When does a Dirac level dive? Critical couplings of an exponential charge

In the continuum in three dimensions (ħ = c = 1, unit mass), the radial Dirac equations are G′ + κG/r = (1 + E − V)F and F′ − κF/r = (1 − E + V)G. Here V = −ζf, with f = (1 − (1 + 0.56r)e^(−1.12r))/r. For κ = −1, 1 and −2, bound the ζ at which the lowest level reaches the lower continuum, E = −1. Errors are relative to that ζ.

Bounds are rounded outwards (lower ones down, upper ones up). Errors come from the printed numbers.

At E = −1, eliminating F leaves the form ∫[(G′ + κG/r)²/(ζf) + (2 − ζf)G²] dr, which is positive until the level dives. Completing the square with any y(r) gives ζ ≥ inf L, where L = (2 + y′ − 2κy/r)/((1 + y²)f). Setting the form to zero for a trial G, with averages in G², gives ζ ≤ (1 + √(1 + PK))/P, with P = ⟨f⟩ and K = ⟨(G′/G + κ/r)²/f⟩. From a simple start, and with coefficients from convex optimization, each step adds the term that does best and can be rounded and proved in interval arithmetic, with near ties going to the shorter formula. A few of the others, picked by rank, are compared with it, using unrounded and uncertified optima. The tables give L at a few radii, the lower bound's error, and the time to round and prove it. Errors are measured from the middle of a validated node count's interval.

Take κ = −1.
1. With y = 0.4, L = (2 + 0.8/r)/(1.16f) ≥ 4.88, tightest at r ≈ 1.2.
2. Adding e^(−0.2r) removes 98% of the error. That gain would be 99% as large with r/√(25 + r²) and 41% with r e^(−0.5r). With y = 1.785 − 1.785e^(−0.2r), y′ + 2y/r = 3.57/r + 0.357(r − 10)e^(−0.2r)/r and L ≥ 5.4177, tightest at r ≈ 1.4.
3. Adding r/√(4 + r²) removes 67% of the error. That gain would be 99.9% as large with r e^(−0.2r) and 68% with ln(1 + 10r). With y = 1.91 − 1.91e^(−0.2r) − 0.0498r/√(4 + r²), y′ + 2y/r = 3.82/r + 0.382(r − 10)e^(−0.2r)/r − 0.0996(6 + r²)/(4 + r²)^(3/2) and L ≥ 5.4234, tightest at r ≈ 0.75 and 2.0.
A node count gives 5.42616 < ζ < 5.42617.
step | L(0.3) | L(0.7) | L(1.3) | L(2) | L(3) | error | time
1 | 7.30 | 5.20 | 4.91 | 5.34 | 6.46 | 10% | 10 ms
2 | 5.4382 | 5.4224 | 5.4178 | 5.4252 | 5.4834 | 0.16% | 0.1 s
3 | 5.4361 | 5.4235 | 5.4250 | 5.4234 | 5.4421 | 0.051% | 0.2 s
G = r e^(−r) has P = 26194/59319 ≈ 0.441579 and K = ⟨1²/f⟩ ≈ 2.35684, so ζ ≤ 5.500 (1.4%). G = r^(3/2) e^(−1.4r) has P = 2302/5145 ≈ 0.447425 and K = ⟨(0.5/r − 1.4)²/f⟩ ≈ 2.38052, so ζ ≤ 5.447 (0.38%).

Take κ = 1.
1. With y = −0.4, L = (2 + 0.8/r)/(1.16f) ≥ 4.88, tightest at r ≈ 1.2.
2. Adding 1/√r removes 95% of the error. That gain would be 97% as large with 1/(0.5 + r). With y = 1.42 − 2.06/√r, y′ − 2y/r = −2.84/r + 5.15/r^(3/2) and L ≥ 6.191, tightest at r ≈ 1.9.
3. Adding r e^(−0.5r) removes 67% of the error. That gain would be 86% as large with r/(4 + r²). With y = 1.86 − 2.26/√r − 0.378r e^(−0.5r), y′ − 2y/r = −3.72/r + 5.65/r^(3/2) + 0.189(2 + r)e^(−0.5r) and L ≥ 6.235, tightest at r ≈ 0.98 and 2.6.
A node count gives 6.25687 < ζ < 6.25688.
step | L(0.3) | L(0.84) | L(1.5) | L(2.3) | L(4) | error | time
1 | 7.30 | 5.02 | 4.99 | 5.64 | 7.88 | 22% | 7 ms
2 | 6.686 | 6.211 | 6.216 | 6.219 | 6.970 | 1.1% | 80 ms
3 | 6.710 | 6.238 | 6.239 | 6.237 | 6.280 | 0.35% | 0.2 s
G = r² e^(−1.3r) has P ≈ 0.401493 and K = ⟨(3/r − 1.3)²/f⟩ ≈ 3.35005, so ζ ≤ 6.305 (0.77%). G = r^(5/2) e^(−1.7r) has P ≈ 0.414794 and K = ⟨(3.5/r − 1.7)²/f⟩ ≈ 3.74797, so ζ ≤ 6.2642 (0.12%).

Take κ = −2.
1. With y = 0.5, L = (2 + 2/r)/(1.25f) ≥ 6.08, tightest at r ≈ 1.6.
2. Adding r/√(25 + r²) removes 98% of the error. That gain would be 99% as large with e^(−0.2r). With y = 0.024 + 1.495r/√(25 + r²), y′ + 4y/r = 0.096/r + 1.495(125 + 4r²)/(25 + r²)^(3/2) and L ≥ 6.5702, tightest at r ≈ 1.0 and 2.3.
3. Adding ln(1 + 0.2r) removes 79% of the error. That gain would be 33% as large with r/(1 + r²). With y = 0.006 + 0.22r/√(25 + r²) + 1.4682 ln(1 + 0.2r), y′ + 4y/r = 0.024/r + 0.22(125 + 4r²)/(25 + r²)^(3/2) + 1.4682(4 ln(1 + 0.2r)/r + 1/(5 + r)) and L ≥ 6.5766, tightest at r ≈ 1.1 and 2.7.
A node count gives 6.57834 < ζ < 6.57835.
step | L(0.5) | L(1.1) | L(1.7) | L(2.4) | L(4) | error | time
1 | 8.93 | 6.36 | 6.09 | 6.47 | 8.30 | 7.6% | 7 ms
2 | 6.6395 | 6.5708 | 6.5738 | 6.5708 | 6.714 | 0.12% | 60 ms
3 | 6.6074 | 6.5767 | 6.5780 | 6.5770 | 6.5819 | 0.027% | 0.1 s
G = r² e^(−1.4r) has P = 4966/12005 ≈ 0.413661 and K = ⟨1.4²/f⟩ ≈ 4.91138, so ζ ≤ 6.627 (0.74%). G = r³ e^(−2r) has P ≈ 0.415608 and K = ⟨(1/r − 2)²/f⟩ ≈ 4.84652, so ζ ≤ 6.5836 (0.080%).

The local and trial bounds alone prove that κ = −1 dives before κ = 1, and prove that κ = 1 dives before κ = −2.